Counting the bound states of the well r e^(−r²)

In the continuum in three dimensions, H = −∇² + V(r) (ħ = 1, mass ½), with V(r) = −250r e^(−r²). For E = 0, −30 and −70, limit the number N(ℓ) of levels below E with angular momentum ℓ, and the total Σ(2ℓ + 1)N(ℓ).

Limits and their constants are rounded outwards to the digits shown (lower ones down, upper ones up), before being turned into whole counts. The tables' limits and the percentages come from the printed numbers.

In t = ln r, N(ℓ) counts the levels of −d²/dt² − q below −λ², where λ = ℓ + ½ and q = r²(E − V). At E = 0, q = 250r³e^(−r²), which peaks at r ≈ 1.2. As q ≤ 102.48 ≤ 10.5², only ℓ ≤ 9 can count (Hardy). Each nodal interval needs its own share of ∫q₊^p dt, where q₊ = max(q, 0) (Bargmann for p = 1, otherwise Glaser–Martin–Grosse–Thirring):
∫q₊ dt = 62.5√π ≈ 110.78, times 1/2, gives N ≤ 55.39/λ
∫q₊² dt = 7812.5, times 3/16, gives N ≤ 1465/λ³
∫q₊⁴ dt = 3662109375/64 ≈ 5.7220×10⁷, times 945/8192, gives N ≤ 6601000/λ⁷
Solvable wells in t, with y ∝ r^b, give both limits. Morse's c + A(2y − y²) has ⌈(√A − √(λ² − c))/|b| − ½⌉ levels. Pöschl and Teller's c + Ay/(1 + y)² has ⌈(√(A + b²/4) − 2√(λ² − c))/b − ½⌉ levels. A negative count means none. Interval arithmetic proves:
(a) Aimed at ℓ = 6, y = (r/1.2)^(2/3) allows q ≥ −376.16 + 470(2y − y²), so N ≥ ⌈32.019 − 3√(λ² + 376.16)/2⌉.
(b) Aimed at ℓ = 0, y = (r/1.4)² allows q ≥ −1.86 + 88(2y − y²), so N ≥ ⌈4.190 − √(λ² + 1.86)/2⌉.
(c) Aimed at ℓ = 6, y = (r/1.2)⁴ allows q ≤ 22.44 + 328y/(1 + y)², so N ≤ ⌈4.056 − √(λ² − 22.44)/2⌉ for λ² > 22.44.
(d) Aimed at ℓ = 0, y = (r/1.1)³ allows q ≤ 0.03 + 440y/(1 + y)², so N ≤ ⌈6.510 − 2√(λ² − 0.03)/3⌉.
The table has the three integral limits that depend on λ, which are to be rounded down, and the lettered ones, which are to be rounded up. Then come the range that all the limits prove, and the true N from a validated node count.
ℓ | p=1 | p=2 | p=4 | (a) | (b) | (c) | (d) | proved | N
0 | 110.8 | 11800 | 845000000 | 2.91 | 3.46 | none | 6.20 | 4–7 | 5
1 | 36.93 | 435 | 387000 | 2.83 | 3.17 | none | 5.52 | 4–6 | 5
2 | 22.2 | 93.8 | 10900 | 2.68 | 2.76 | none | 4.85 | 3–5 | 4
3 | 15.9 | 34.2 | 1030 | 2.45 | 2.31 | none | 4.18 | 3–5 | 4
4 | 12.4 | 16.1 | 177 | 2.15 | 1.83 | none | 3.52 | 3–4 | 3
5 | 10.1 | 8.81 | 43.4 | 1.77 | 1.35 | 2.66 | 2.85 | 2–3 | 3
6 | 8.53 | 5.34 | 13.5 | 1.33 | 0.86 | 1.84 | 2.18 | 2 | 2
7 | 7.39 | 3.48 | 4.95 | 0.82 | 0.37 | 1.15 | 1.52 | 1–2 | 2
8 | 6.52 | 2.39 | 2.06 | 0.25 | −0.12 | 0.53 | 0.85 | 1 | 1
9 | 5.84 | 1.71 | 0.95 | −0.38 | −0.61 | −0.06 | 0.18 | 0 | 0
The total, 201, is bracketed by 4 + 12 + 15 + 21 + 27 + 22 + 26 + 15 + 17 = 159 and 7 + 18 + 25 + 35 + 36 + 33 + 26 + 30 + 17 = 227. For ℓ ≤ 9, Bargmann alone allows 1057, and all the integrals 773. Numerically, as λ rises from ½, N drops at λ ≈ 1.7383, 3.7675, 5.6775, 7.5081 and 9.2807. These have Σλ ≈ 27.9721 and Σλ³ ≈ 1464.34, which are 51% and 99.95% of their Lieb–Thirring limits, 55.39 and 1465.

At E = −30, q = 250r³e^(−r²) − 30r², which peaks at r ≈ 1.1 and vanishes at 0.122 and 1.61. As q ≤ 63.13 ≤ 8.5², only ℓ ≤ 7 can count. The integrals are about 54.379, 2421.4 and 6818500, so N ≤ 27.19/λ, 454.1/λ³ and 786600/λ⁷.
(a) Aimed at ℓ = 5, y = (r/1.1)² allows q ≥ −9.51 + 71(2y − y²), so N ≥ ⌈3.713 − √(λ² + 9.51)/2⌉.
(b) Aimed at ℓ = 0, y = (r/1.1)^(5/2) allows q ≥ −1.48 + 64(2y − y²), so N ≥ ⌈2.700 − 2√(λ² + 1.48)/5⌉.
(c) Aimed at ℓ = 5, y = r⁶ allows q ≤ 17.72 + 232y/(1 + y)², so N ≤ ⌈2.088 − √(λ² − 17.72)/3⌉ for λ² > 17.72.
(d) Aimed at ℓ = 0, y = (r/0.91)⁴ allows q ≤ 328y/(1 + y)², so N ≤ ⌈4.056 − λ/2⌉.
ℓ | p=1 | p=2 | p=4 | (a) | (b) | (c) | (d) | proved | N
0 | 54.4 | 3640 | 101000000 | 2.15 | 2.17 | none | 3.81 | 3–4 | 3
1 | 18.2 | 135 | 46100 | 1.99 | 1.92 | none | 3.31 | 2–4 | 3
2 | 10.9 | 29.1 | 1290 | 1.72 | 1.58 | none | 2.81 | 2–3 | 2
3 | 7.77 | 10.6 | 123 | 1.38 | 1.21 | none | 2.31 | 2–3 | 2
4 | 6.05 | 4.99 | 21.1 | 0.98 | 0.83 | 1.56 | 1.81 | 1–2 | 2
5 | 4.95 | 2.73 | 5.17 | 0.56 | 0.44 | 0.91 | 1.31 | 1 | 1
6 | 4.19 | 1.66 | 1.61 | 0.11 | 0.05 | 0.44 | 0.81 | 1 | 1
7 | 3.63 | 1.08 | 0.59 | −0.35 | −0.34 | 0.02 | 0.31 | 0 | 0
The total, 78, is bracketed by 3 + 6 + 10 + 14 + 9 + 11 + 13 = 66 and 4 + 12 + 15 + 21 + 18 + 11 + 13 = 94.

At E = −70, q = 250r³e^(−r²) − 70r², which peaks at r ≈ 0.90 and vanishes at 0.308 and 1.21. As q ≤ 24.38 ≤ 5.5², only ℓ ≤ 4 can count. The integrals are about 15.930, 282.58 and 119960, so N ≤ 7.965/λ, 52.99/λ³ and 13840/λ⁷.
(a) Aimed at ℓ = 3, y = (r/0.9)² allows q ≥ −15.01 + 39(2y − y²), so N ≥ ⌈2.622 − √(λ² + 15.01)/2⌉.
(b) Aimed at ℓ = 0, y = (r/0.9)^(5/2) allows q ≥ −4.98 + 29(2y − y²), so N ≥ ⌈1.654 − 2√(λ² + 4.98)/5⌉.
(c) Aimed at ℓ = 3, y = (r/0.86)⁶ allows q ≤ 4.77 + 84y/(1 + y)², so N ≤ ⌈1.108 − √(λ² − 4.77)/3⌉ for λ² > 4.77.
(d) Aimed at ℓ = 0, y = (r/0.79)⁶ allows q ≤ 0.03 + 148y/(1 + y)², so N ≤ ⌈1.589 − √(λ² − 0.03)/3⌉.
ℓ | p=1 | p=2 | p=4 | (a) | (b) | (c) | (d) | proved | N
0 | 15.93 | 424 | 1780000 | 0.66 | 0.73 | none | 1.44 | 1–2 | 1
1 | 5.31 | 15.8 | 811 | 0.54 | 0.57 | none | 1.10 | 1–2 | 1
2 | 3.19 | 3.40 | 22.7 | 0.31 | 0.31 | 0.71 | 0.76 | 1 | 1
3 | 2.28 | 1.24 | 2.16 | 0.01 | −0.01 | 0.20 | 0.43 | 1 | 1
4 | 1.77 | 0.59 | 0.38 | −0.35 | −0.36 | −0.20 | 0.10 | 0 | 0
The total, 16, is bracketed by 1 + 3 + 5 + 7 = 16 and 2 + 6 + 5 + 7 = 20.